A wire network of eight cells at flux 2/5 per square

· · · 1 · ·
2 3 3 4 · ·
5 6 3 7 7 8

Equal digits mark the unit squares of one cell, and thin wires follow the cells' outlines. With f = 2/5 flux quanta per square, bound the lowest eigenvalue λ of (−i d/ds − a)², where a is the vector potential along a wire and junctions are Kirchhoff. In a superconductor, λ sets the Little–Parks shift of Tc.

Bounds are rounded outwards (lower ones down, upper ones up). Percentages come from the printed bounds.

From the picture's lower left corner, the junctions are at A(1, 2), B(3, 2), C(4, 2), D(0, 1), E(1, 1), F(3, 1), G(4, 1), H(5, 1), I(1, 0), J(2, 0), K(3, 0), L(5, 0). A ring of length P whose flux is δ from an integer costs at least (2πδ/P)². Share out each wire's kinetic energy among rings:

cells enclosed | wires | P | flux | level | share | share×level ≥
1 | BC BC′ | 4 | 2/5 | π²/25 | 1/4 | 0.0986
2 | AD AE DE | 4 | 2/5 | π²/25 | 1/4 | 0.0986
5 | DE DI EI | 4 | 2/5 | π²/25 | 1/4 | 0.0986
6 | EI EJ IJ | 4 | 2/5 | π²/25 | 1/4 | 0.0986
8 | HL HL′ | 4 | 2/5 | π²/25 | 1/4 | 0.0986
3, 4 | AB AE BC CG EJ FG FK JK | 10 | 8/5 | 4π²/625 | 1/2 | 0.0315
1, 4, 7 | BC′ BF CG FK GH HL KL | 10 | 8/5 | 4π²/625 | 1/4 | 0.0157
2, 3, 7 | AB AD BF DE EJ FG GH HL JK KL | 14 | 12/5 | 4π²/1225 | 1/4 | 0.0080
3, 6, 7 | AB AE BF EI FG GH HL IJ JK KL | 12 | 12/5 | π²/225 | 1/4 | 0.0109
4, 7, 8 | BC BF CG FK GH HL′ KL | 10 | 8/5 | 4π²/625 | 1/4 | 0.0157

No wire's shares may exceed 1 in all, and each wire collects share×level from every ring through it. The phase θ is for later.

wire | cells beside it | ℓ | θ = 2πf∫x dy | share used | cost per probability
AB | 3 | 2 | 0 | 1 | 0.0315 + 0.0080 + 0.0109 = 0.0504
AD | 2 | 2 | 0 | 1/2 | 0.0986 + 0.0080 = 0.1066
AE | 2, 3 | 1 | −4π/5 | 1 | 0.0986 + 0.0315 + 0.0109 = 0.1410
BC | 1, 4 | 1 | 0 | 1 | 0.0986 + 0.0315 + 0.0157 = 0.1458
BC′ | 1 | 3 | −4π/5 | 1/2 | 0.0986 + 0.0157 = 0.1143
BF | 3, 4 | 1 | −12π/5 | 1 | 0.0157 + 0.0080 + 0.0109 + 0.0157 = 0.0503
CG | 4 | 1 | −16π/5 | 1 | 0.0315 + 0.0157 + 0.0157 = 0.0629
DE | 2, 5 | 1 | 0 | 3/4 | 0.0986 + 0.0986 + 0.0080 = 0.2052
DI | 5 | 2 | 0 | 1/4 | 0.0986
EI | 5, 6 | 1 | −4π/5 | 3/4 | 0.0986 + 0.0986 + 0.0109 = 0.2081
EJ | 3, 6 | 2 | −8π/5 | 1 | 0.0986 + 0.0315 + 0.0080 = 0.1381
FG | 4, 7 | 1 | 0 | 1 | 0.0315 + 0.0080 + 0.0109 = 0.0504
FK | 3, 7 | 1 | −12π/5 | 1 | 0.0315 + 0.0157 + 0.0157 = 0.0629
GH | 7 | 1 | 0 | 1 | 0.0157 + 0.0080 + 0.0109 + 0.0157 = 0.0503
HL | 7, 8 | 1 | −4π | 1 | 0.0986 + 0.0157 + 0.0080 + 0.0109 = 0.1332
HL′ | 8 | 3 | −24π/5 | 1/2 | 0.0986 + 0.0157 = 0.1143
IJ | 6 | 1 | 0 | 1/2 | 0.0986 + 0.0109 = 0.1095
JK | 3 | 1 | 0 | 1 | 0.0315 + 0.0080 + 0.0109 = 0.0504
KL | 7 | 2 | 0 | 1 | 0.0157 + 0.0080 + 0.0109 + 0.0157 = 0.0503

The cheapest wire bounds the whole, so λ ≥ 0.0503, set by BF, GH and KL. From above, London's trial state has constant modulus. If its phase winds (0, 0, 1, 1, 1, 0, 1, 0) times around the cells, its loop currents 2πj obey Kirchhoff's equations, with lengths as resistances and winding − flux as the source:

4j₁ − j₄ = −2/5
4j₂ − j₃ − j₅ = −2/5
−j₂ + 8j₃ − j₄ − 2j₆ − j₇ = 1 − 6/5
−j₁ − j₃ + 4j₄ − j₇ = 1 − 2/5
−j₂ + 4j₅ − j₆ = 1 − 2/5
−2j₃ − j₅ + 4j₆ = −2/5
−j₃ − j₄ + 6j₇ − j₈ = 1 − 4/5
−j₇ + 4j₈ = −2/5

Thus j ≈ (−0.0669, −0.0829, −0.0377, 0.1323, 0.1062, −0.0923, 0.0339, −0.0915), and Σj×(right side) ≈ 0.29086. Times 4π², over the total length 28, this gives λ ≤ 0.4101. The windings (0, 0, 2, 0, 1, 0, 1, 0) give the next-lowest value, 0.4306.

Solving on each wire gives an exact count. The levels below k² number Σ⌊kℓ/π⌋ plus the negative pivots of the Hermitian matrix with diagonal Σ cot kℓ and off-diagonals −Σexp(iθ)/sin kℓ.

Here every kℓ is below π, so only the pivots count.

k | pivots, A to L | count
0.5289 | 2.84, 3.51, 2.92, 2.30, 3.31, 3.72, 3.21, 2.18, 2.86, 2.69, 1.28, 0.00016 | 0
0.529 | 2.84, 3.50, 2.91, 2.30, 3.31, 3.72, 3.21, 2.18, 2.86, 2.69, 1.28, −0.0021 | 1

The count gives 0.27973 ≤ λ ≤ 0.27985. The rings reach 18% of that upper bound, and London's exceeds it by 47%.

The three methods at this and other fields:

flux f | rings' bound, best shares | λ | London's bound | windings
1/12 | 0.0354 | 0.0702 to 0.0703 | 0.0728 | (0, 0, 0, 0, 0, 0, 0, 0)
1/6 | 0.0816 | 0.130 to 0.131 | 0.135 | (0, 0, 1, 0, 0, 0, 0, 0)
1/4 | 0.0870 | 0.196 to 0.197 | 0.214 | (0, 0, 1, 0, 0, 0, 1, 0)
1/3 | 0.0533 | 0.244 to 0.245 | 0.340 | (0, 0, 1, 0, 1, 0, 1, 0)
2/5 | 0.0535 | 0.27973 to 0.27985 | 0.411 | (0, 0, 1, 1, 1, 0, 1, 0)
5/12 | 0.0582 | 0.285 to 0.286 | 0.420 | (0, 0, 1, 1, 1, 0, 1, 0)
1/2 | 0.108 | 0.287 to 0.288 | 0.433 | (0, 1, 1, 1, 0, 1, 1, 0)